Quantum Max Cut on a graph with 6 vertices and 7 edges, with weights

On 6 qubits, hᵢⱼ = (1 − SWAPᵢⱼ)/2 projects on a singlet. Bound the top eigenvalue λ of Σ w hᵢⱼ over the 7 edges:
w = 2 on 2–5, 2–6
w = 1 on 1–2, 2–3, 4–5, 4–6, 5–6

Bounds are rounded outwards (lower ones down, upper ones up). Percentages come from the printed bounds, and the share of λ that the matching achieves is rounded down.

Any state's score bounds λ from below. A maximum cut, {1,3,5,6} | {2,4}, misses 5–6, and scores 8/2 as a product state. Singlets on the matching 2–6, 4–5 leave 1/4 on the other edges, and score 3 + 6/4 = 4.5.

From above, a star of d edges has Σh ≤ (d+1)/2, so the positive parts of 2⟨h⟩ − 1 form a fractional matching. Its dual, yᵢ + yⱼ ≥ w with y = 3/2 on {2} and 1/2 on {4,5,6} (0 elsewhere), gives λ ≤ (9 + 3)/2 = 6.

Squares of Hermitian operators are nonnegative, and expand by h² = h and {hᵢⱼ, hᵢₖ} = (hᵢⱼ + hᵢₖ − hⱼₖ)/2.
  (4 − (h₁₂ + h₂₃) − 2(h₂₅ + h₂₆))² = 16 − 4.5(h₁₂ + h₂₃) − 8(h₂₅ + h₂₆) − 0.5h₁₃ − (h₁₅ + h₁₆ + h₃₅ + h₃₆) − 2h₅₆, weight 8
  (9 − 2(h₁₂ + h₂₃) − 5(h₂₅ + h₂₆))² = 81 − 20(h₁₂ + h₂₃) − 42.5(h₂₅ + h₂₆) − 2h₁₃ − 5(h₁₅ + h₁₆ + h₃₅ + h₃₆) − 12.5h₅₆, weight 3
  (3 − 2(h₄₅ + h₄₆ + h₅₆))² = 9 − 6(h₄₅ + h₄₆ + h₅₆), weight 16
The weighted sum is ≥ 0, with constant 8×16 + 3×81 + 16×9 = 515. Dropping non-edges, each coefficient of −h should reach 96w:
  1–2, 2–3: 8×4.5 + 3×20 = 96
  2–5, 2–6: 8×8 + 3×42.5 = 191.5, short by 0.5 each
  4–5, 4–6: 16×6 = 96
  5–6: 8×2 + 3×12.5 + 16×6 = 149.5
Since h ≤ 1, λ ≤ (515 + 1)/96 = 5.375.

Diagonalization certifies 5.24756 ≤ λ ≤ 5.24757. Measured from the lower end, the stars are 14% off and these squares 2.4%. At level k of a hierarchy, a semidefinite program finds the best sum of squares of degree-k polynomials in Paulis or swaps:
  Pauli level 1 (8 moments): λ ≤ 7.5001, 43% off
  swap level 1 (25 moments): λ ≤ 5.2533, 0.11% off
  Pauli level 2 (25 moments): λ ≤ 5.2511, 0.067% off
  swap level 2 (31 moments, 0.1 s): λ ≤ 5.24757, <0.001% off

Uncertified ⟨h⟩ at swap level 1 (in brackets, the top eigenstate), for one edge of each symmetry class: 0.49 (0.49) on 1–2, 0.70 (0.70) on 2–5, 0.73 (0.74) on 4–5, 0.001 (0.00) on 5–6.

Total spin 3 scores 0. For each lower total spin S, the top eigenvalue, and its bound from swap level 1 with ⟨hS²⟩ = S(S+1)⟨h⟩ imposed:
  S = 2, irrep [5,1], dimension 6 − 1 = 5: 4; bound 4.001
  S = 1, irrep [4,2], dimension 15 − 6 = 9: x/2 ≈ 5.248, where x³ − 20x² + 115x − 160 = 0; bound 5.252
  S = 0, irrep [3,3], dimension 20 − 15 = 5: 5; bound 5.001
Only S = 1 has a bound reaching λ.

By the printed squares alone, the matching achieves 4.5/5.375 ≥ 83.7% of λ.